A wire network of nine cells at flux 1/4 per square

· 1 2 · ·
3 4 2 · ·
5 6 7 8 9

Equal digits mark the unit squares of one cell, and thin wires follow the cells' outlines. With f = 1/4 flux quanta per square, bound the lowest eigenvalue λ of (−i d/ds − a)², where a is the vector potential along a wire and junctions are Kirchhoff. In a superconductor, λ sets the Little–Parks shift of Tc.

Bounds are rounded outwards (lower ones down, upper ones up). Percentages come from the printed bounds.

From the picture's lower left corner, the junctions are at A(2, 3), B(1, 2), C(2, 2), D(0, 1), E(1, 1), F(2, 1), G(3, 1), H(4, 1), I(1, 0), J(2, 0), K(3, 0), L(4, 0). A ring of length P whose flux is δ from an integer costs at least (2πδ/P)². Share out each wire's kinetic energy among rings:

cells enclosed | wires | P | flux | level | share | share×level ≥
1 | AB AC BC | 4 | 1/4 | π²/64 | 1/3 | 0.051
2 | AC AG CF FG | 6 | 1/2 | π²/36 | 1/3 | 0.091
9 | HL HL′ | 4 | 1/4 | π²/64 | 1/2 | 0.077
1, 4 | AB AC BE CF EF | 6 | 1/2 | π²/36 | 1/6 | 0.045
3, 4 | BC BD CF DE EF | 6 | 1/2 | π²/36 | 1/3 | 0.091
3, 5 | BD BE DI EI | 6 | 1/2 | π²/36 | 1/3 | 0.091
5, 6 | DE DI EF FJ IJ | 6 | 1/2 | π²/36 | 1/3 | 0.091
7, 8 | FG FJ GH HL JK KL | 6 | 1/2 | π²/36 | 1/3 | 0.091
8, 9 | GH GK HL′ KL | 6 | 1/2 | π²/36 | 1/3 | 0.091
1, 2, 4, 6, 7 | AB AG BE EI GK IJ JK | 10 | 3/2 | π²/100 | 1/2 | 0.049
2, 3, 4, 6, 7 | AC AG BC BD DE EI GK IJ JK | 12 | 3/2 | π²/144 | 1/6 | 0.011

No wire's shares may exceed 1 in all, and each wire collects share×level from every ring through it. The phase θ is for later.

wire | cells beside it | ℓ | θ = 2πf∫x dy | share used | cost per probability
AB | 1 | 2 | −π/2 | 1 | 0.051 + 0.045 + 0.049 = 0.145
AC | 1, 2 | 1 | −π | 1 | 0.051 + 0.091 + 0.045 + 0.011 = 0.198
AG | 2 | 3 | −3π | 1 | 0.091 + 0.049 + 0.011 = 0.151
BC | 1, 4 | 1 | 0 | 5/6 | 0.051 + 0.091 + 0.011 = 0.153
BD | 3 | 2 | 0 | 5/6 | 0.091 + 0.091 + 0.011 = 0.193
BE | 3, 4 | 1 | −π/2 | 1 | 0.045 + 0.091 + 0.049 = 0.185
CF | 2, 4 | 1 | −π | 5/6 | 0.091 + 0.045 + 0.091 = 0.227
DE | 3, 5 | 1 | 0 | 5/6 | 0.091 + 0.091 + 0.011 = 0.193
DI | 5 | 2 | 0 | 2/3 | 0.091 + 0.091 = 0.182
EF | 4, 6 | 1 | 0 | 5/6 | 0.045 + 0.091 + 0.091 = 0.227
EI | 5, 6 | 1 | −π/2 | 1 | 0.091 + 0.049 + 0.011 = 0.151
FG | 2, 7 | 1 | 0 | 2/3 | 0.091 + 0.091 = 0.182
FJ | 6, 7 | 1 | −π | 2/3 | 0.091 + 0.091 = 0.182
GH | 8 | 1 | 0 | 2/3 | 0.091 + 0.091 = 0.182
GK | 7, 8 | 1 | −3π/2 | 1 | 0.091 + 0.049 + 0.011 = 0.151
HL | 8, 9 | 1 | −2π | 5/6 | 0.077 + 0.091 = 0.168
HL′ | 9 | 3 | −5π/2 | 5/6 | 0.077 + 0.091 = 0.168
IJ | 6 | 1 | 0 | 1 | 0.091 + 0.049 + 0.011 = 0.151
JK | 7 | 1 | 0 | 1 | 0.091 + 0.049 + 0.011 = 0.151
KL | 8 | 1 | 0 | 2/3 | 0.091 + 0.091 = 0.182

The cheapest wire bounds the whole, so λ ≥ 0.145, set by AB. From above, London's trial state has constant modulus. If its phase winds (0, 1, 0, 0, 0, 1, 0, 0, 0) times around the cells, its loop currents 2πj obey Kirchhoff's equations, with lengths as resistances and winding − flux as the source:

4j₁ − j₂ − j₄ = −1/4
−j₁ + 6j₂ − j₄ − j₇ = 1 − 1/2
4j₃ − j₄ − j₅ = −1/4
−j₁ − j₂ − j₃ + 4j₄ − j₆ = −1/4
−j₃ + 4j₅ − j₆ = −1/4
−j₄ − j₅ + 4j₆ − j₇ = 1 − 1/4
−j₂ − j₆ + 4j₇ − j₈ = −1/4
−j₇ + 4j₈ − j₉ = −1/4
−j₈ + 4j₉ = −1/4

Thus j ≈ (−0.0580, 0.0614, −0.0843, −0.0432, −0.0441, 0.1581, −0.0305, −0.0915, −0.0854), and Σj×(right side) ≈ 0.2585. Times 4π², over the total length 27, this gives λ ≤ 0.3780. The windings (0, 1, 0, 0, 0, 0, 0, 0, 0) give the next-lowest value, 0.3944.

Solving on each wire gives an exact count. The levels below k² number Σ⌊kℓ/π⌋ plus the negative pivots of the Hermitian matrix with diagonal Σ cot kℓ and off-diagonals −Σexp(iθ)/sin kℓ.

Here every kℓ is below π, so only the pivots count.

k | pivots, A to L | count
0.5216 | 2.33, 4.07, 2.26, 2.40, 3.42, 4.50, 3.56, 2.36, 2.29, 2.91, 2.18, 0.0011 | 0
0.5217 | 2.33, 4.07, 2.26, 2.40, 3.42, 4.50, 3.56, 2.35, 2.29, 2.91, 2.17, −0.0028 | 1

The count gives 0.27206 ≤ λ ≤ 0.27218. The rings reach 53% of that upper bound, and London's exceeds it by 39%.

The three methods at this and other fields:

flux f | rings' bound, best shares | λ | London's bound | windings
1/20 | 0.0138 | 0.0251 to 0.0252 | 0.0255 | (0, 0, 0, 0, 0, 0, 0, 0, 0)
1/10 | 0.0417 | 0.0954 to 0.0955 | 0.102 | (0, 0, 0, 0, 0, 0, 0, 0, 0)
1/5 | 0.102 | 0.226 to 0.227 | 0.274 | (0, 1, 0, 0, 0, 0, 0, 0, 0)
1/4 | 0.156 | 0.27206 to 0.27218 | 0.378 | (0, 1, 0, 0, 0, 1, 0, 0, 0)
3/10 | 0.130 | 0.310 to 0.311 | 0.427 | (0, 1, 0, 0, 0, 1, 0, 0, 0)
2/5 | 0.0915 | 0.328 to 0.329 | 0.503 | (0, 1, 0, 1, 1, 0, 0, 1, 0)
1/2 | 0.154 | 0.334 to 0.335 | 0.499 | (0, 1, 0, 1, 1, 0, 1, 0, 1)